A local average in the lattice gas with at most two particles to a bond on the stacked square–octagon lattice

The infinite stacked square–octagon lattice has sites A, B, C and D in each cell (x,y,z). The bonds are A–A(0,0,1), A–B, A–C, A–D(0,−1,0), B–B(0,0,1), B–C(−1,0,0), B–D, C–C(0,0,1), C–D, D–D(0,0,1) and their translates, where a bare letter means cell 0. Each site holds n = 0 to 2 particles, and cᵢⱼ is 1 if nᵢ + nⱼ > 2 and otherwise 0. The Boltzmann weight has a factor (1 − cᵢⱼ) for each bond and (3/2)^nᵢ for each site. Bound ⟨nᵢ⟩ on site D, averaged over the lattice's symmetries, in any periodic Gibbs state.

Bounds are rounded outwards (lower ones down, upper ones up), and the gaps between them come from the printed numbers.

Averaging over lattice symmetries keeps a state Gibbs. In a Gibbs state any finite set of free sites has Boltzmann probabilities given its boundary (the Dobrushin–Lanford–Ruelle equations), but the boundary's distribution is unknown. So any quantity's average lies between its least and greatest conditional mean, and terms that average to zero by symmetry may be added to it first. The tables give these conditional means, with one boundary state for each distinct row of means, and in each ⟨X⟩ is the wanted average. Boundary states that break an exclusion, or leave the free sites no allowed state, cannot occur and are left out.

Let site 0 = A be free, with the boundary 1 = A(0,0,1), 2 = A(0,0,−1), 3 = B, 4 = C, 5 = D(0,−1,0). Take X = n₀, Y = (n₁ + n₂ + n₃ + n₄ + n₅)/5, V = n₀² and W = (n₁² + n₂² + n₃² + n₄² + n₅²)/5. By symmetry ⟨X⟩ = ⟨Y⟩ and ⟨V⟩ = ⟨W⟩.
boundary | odds 0:1:2 | X | Y | V | W | X + (13/14)(X − Y) − (13/14)(V − W) | X − (5/11)(X − Y) + (1/28)(V − W)
00000 | 4:6:9 | 24/19 | 0 | 42/19 | 0 | 0.383 | 321/418
00001 | 2:3:0 | 3/5 | 1/5 | 3/5 | 1/5 | 0.600 | 0.432
00002 | 1:0:0 | 0 | 2/5 | 0 | 4/5 | 13/35 | 0.153
00011 | 2:3:0 | 3/5 | 2/5 | 3/5 | 2/5 | 0.600 | 0.516
00012 | 1:0:0 | 0 | 3/5 | 0 | 1 | 13/35 | 0.237
00022 | 1:0:0 | 0 | 4/5 | 0 | 8/5 | 0.743 | 0.306
00111 | 2:3:0 | 3/5 | 3/5 | 3/5 | 3/5 | 0.600 | 0.600
00112 | 1:0:0 | 0 | 4/5 | 0 | 6/5 | 13/35 | 0.321
00122 | 1:0:0 | 0 | 1 | 0 | 9/5 | 0.743 | 0.390
00222 | 1:0:0 | 0 | 6/5 | 0 | 12/5 | 1.114 | 0.460
01111 | 2:3:0 | 3/5 | 4/5 | 3/5 | 4/5 | 0.600 | 0.684
01112 | 1:0:0 | 0 | 1 | 0 | 7/5 | 13/35 | 0.405
01122 | 1:0:0 | 0 | 6/5 | 0 | 2 | 0.743 | 0.474
01222 | 1:0:0 | 0 | 7/5 | 0 | 13/5 | 1.114 | 0.544
02222 | 1:0:0 | 0 | 8/5 | 0 | 16/5 | 1.486 | 0.613
11111 | 2:3:0 | 3/5 | 1 | 3/5 | 1 | 0.600 | 0.7675
11112 | 1:0:0 | 0 | 6/5 | 0 | 8/5 | 13/35 | 0.488
11122 | 1:0:0 | 0 | 7/5 | 0 | 11/5 | 0.743 | 0.558
11222 | 1:0:0 | 0 | 8/5 | 0 | 14/5 | 1.114 | 0.627
12222 | 1:0:0 | 0 | 9/5 | 0 | 17/5 | 1.486 | 0.697
22222 | 1:0:0 | 0 | 2 | 0 | 4 | 1.857 | 0.766
X + (13/14)(X − Y) − (13/14)(V − W) is least at 00002, 00012 and three other rows, so ⟨X⟩ ≥ 13/35. X − (5/11)(X − Y) + (1/28)(V − W) is greatest at 00000, so ⟨X⟩ ≤ 321/418.

Using every such identity gives a linear program for the boundary states' probabilities. Each row below adds one set of free sites, which replaces any that it contains. Gaps are relative to |⟨nᵢ⟩|, which is 0.582 at the Monte Carlo estimate.
region added | unknowns | ⟨nᵢ⟩ ≥ | ⟨nᵢ⟩ ≤ | gap | time
each single site | 108 | 0.374 | 0.768 | 68% | 0.01 s
D(0,−1,0), A | 495 | 0.419 | 0.673 | 44% | 0.06 s
A, A(0,0,1) | 1,077 | 0.488 | 0.630 | 24% | 0.5 s
A, B | 1,659 | 0.561 | 0.615 | 9.3% | 2 s

In row 1, the range is [0.000, 1.264] from one region and its own symmetries alone, [0.374, 0.768] with identities between single sites and the same with those between pairs. The largest shifts, in total variation, that each neighbour alone can cause in a site's distribution sum to as much as 5×15/19 ≈ 3.95, so Dobrushin's criterion does not apply. With the weight (3/2)^(nᵢ) changed to w^(nᵢ), row 1 gives [0.376, 0.703] at w = 8/7, [0.376, 0.726] at w = 5/4, [0.370, 0.824] at w = 2 and [0.362, 0.883] at w = 3.